Temple's bound by hand for the lowest S level of charges −2, −1, +6 with masses 3, 2, ∞

Particles 1, 2 and 3 have charges −2, −1, +6 and masses 3, 2, ∞, and move in continuous space. With ħ = 1,
H = p₁²/6 + p₂²/4 − 12/r₁ − 6/r₂ + 2/r₁₂,
where r₁ and r₂ are measured from particle 3.
The S sector has L = 0 and even parity. Its continuum starts at E∞ = −216, the 1s energy of the pair (1, 3). Enclose its lowest level E₁ with a single exponential, relative to the binding energy B = E∞ − E₁.

Bounds are rounded outwards (lower ones down, upper ones up). Gaps and the final percentages come from the printed numbers.

The next level. Removing the positive term 2/r₁₂ lowers the first levels to −252 (1s1s), −225 (1s2s) and −220 (1s3s). On 1s1s and 1s2s, r₁₂ has the matrix D ≈ [0.1335, −0.04489; −0.04489, 0.5022], and by Cauchy–Schwarz 1/r₁₂ is at least the operator that is D⁻¹ on them and 0 elsewhere (Bazley's projection). Adding 2D⁻¹ to their energies gives [−236.55, 1.38; 1.38, −220.89], with eigenvalues −236.67 and −220.77. 1s3s and the higher states stay put, so, rounding down, E₂ ≥ −220.8. With no level in between, (H − E₁)(H + 220.8) ≥ 0, which is Temple's E₁ ≥ ⟨H⟩ − σ²/(−220.8 − ⟨H⟩) for a state with ⟨H⟩ < −220.8 and variance σ².

An uncorrelated function. Take φ = exp(−36r₁ − 8.5r₂), with θᵢ the angle at particle i:
Hφ/φ = −234.0625 − 1.75/r₂ + 2/r₁₂.
Here ⟨1/r₂⟩ = 8.5 and ⟨1/r₁₂⟩ ≈ 7.9390, so ⟨H⟩ ≈ −234.0625 − 14.8750 + 15.8780 = −233.0595, which rounds up to −233.05. Also ⟨1/r₁₂²⟩ ≈ 115.86, ⟨1/r₂²⟩ = 144.5 and ⟨1/(r₂r₁₂)⟩ = 837522/7921. The covariances of 1/r₂ and 1/r₁₂ are
[72.25, 38.25; 38.25, 52.83].
Weighted by the coefficients in Hφ/φ, the diagonal gives 221.27 + 211.32 and the cross terms −267.75, so σ² ≈ 164.8. Subtracting 164.8/12.25 gives −246.51 ≤ E₁ ≤ −233.05.

A correlated function. Take φ = exp(−36r₁ − 10.5r₂ + r₁₂):
Hφ/φ = −11711/48 − 0.75/r₂ + 7/(6r₁₂) + 12 cos θ₁ + 5.25 cos θ₂.
Here ⟨1/r₂⟩ ≈ 9.5784, ⟨1/r₁₂⟩ ≈ 8.6768, ⟨cos θ₁⟩ ≈ 0.26880 and ⟨cos θ₂⟩ ≈ 0.92160, so ⟨H⟩ ≈ −243.9792 − 7.1838 + 10.1229 + 3.2256 + 4.8384 = −232.9761, which rounds up to −232.97. The covariances of 1/r₂, 1/r₁₂, cos θ₁ and cos θ₂ are
[93.58, 44.49, 1.236, −0.9171; 44.49, 60.70, −0.2026, −0.6947; 1.236, −0.2026, 0.3117, −0.01930; −0.9171, −0.6947, −0.01930, 0.03340].
Weighted by the coefficients in Hφ/φ, the diagonal gives 52.64 + 82.62 + 44.88 + 0.92 and the cross terms −109.50, so σ² ≈ 71.6. Subtracting 71.6/12.17 gives −238.86 ≤ E₁ ≤ −232.97.

For scale, a separate calculation with 91 Hylleraas terms gives −233.2338 ≤ E₁ ≤ −233.2287, whose upper end gives B ≈ 17.2. These are several choices of exp(−αr₁ − βr₂ + γr₁₂), some tuned on a coarse grid:
choice | α, β, γ | E₁ ≤ | σ² | E₁ ≥ | gap/B
hydrogenic | 36, 12, 0 | −230.62 | 362 | −267.5 | 2.1
tuned for ⟨H⟩ at γ = 0 | 36, 8.5, 0 | −233.05 | 164.8 | −246.51 | 0.78
tuned for Temple at γ = 0 | 36, 8.5, 0 | −233.05 | 164.8 | −246.51 | 0.78
tuned for ⟨H⟩ | 36, 9, 0.45 | −233.136 | 107.5 | −241.86 | 0.51
tuned for Temple | 36, 10.5, 1 | −232.97 | 71.6 | −238.86 | 0.34
exact cusps | 36, 12, 2.4 | −232.32 | 243 | −253.42 | 1.2

One more term, ψ = (1 + t f) exp(−36r₁ − 10.5r₂ + r₁₂), with t chosen for the lower bound:
f | t | E₁ ≤ | σ² | E₁ ≥ | gap/B
r₁₂² | −1 | −232.84 | 62.2 | −238.01 | 0.30
r₁r₂ cos θ₃ | 3.2 | −233.025 | 52.9 | −237.36 | 0.25
r₂² | 5.6 | −232.97 | 61.72 | −238.05 | 0.30
The table leaves out f = r₁₂, (r₁ − r₂)², r₁r₂, r₁, r₂ and (r₁₂ − r₂), each of which removes under 3% of the lower bound's error. For f = r₁r₂ cos θ₃, in Lehmann's form, E₁ ≥ −220.8 + ‖(H + 220.8)ψ‖²/⟨ψ|H + 220.8|ψ⟩ ≈ −220.8 − (219.84 − 10.927t + 1.6857t²)/(12.176 + 0.029348t − 0.0057533t²), which at t = 3.2 is at least −237.36.

Measured from −233.2287, that function's upper bound is 1.2% of B higher and its lower bound 24% lower, against 110% without repulsion. Bazley's small matrix itself gives E₁ ≥ −236.7, which is 20% lower, and so beats every Temple bound from these one- and two-term functions.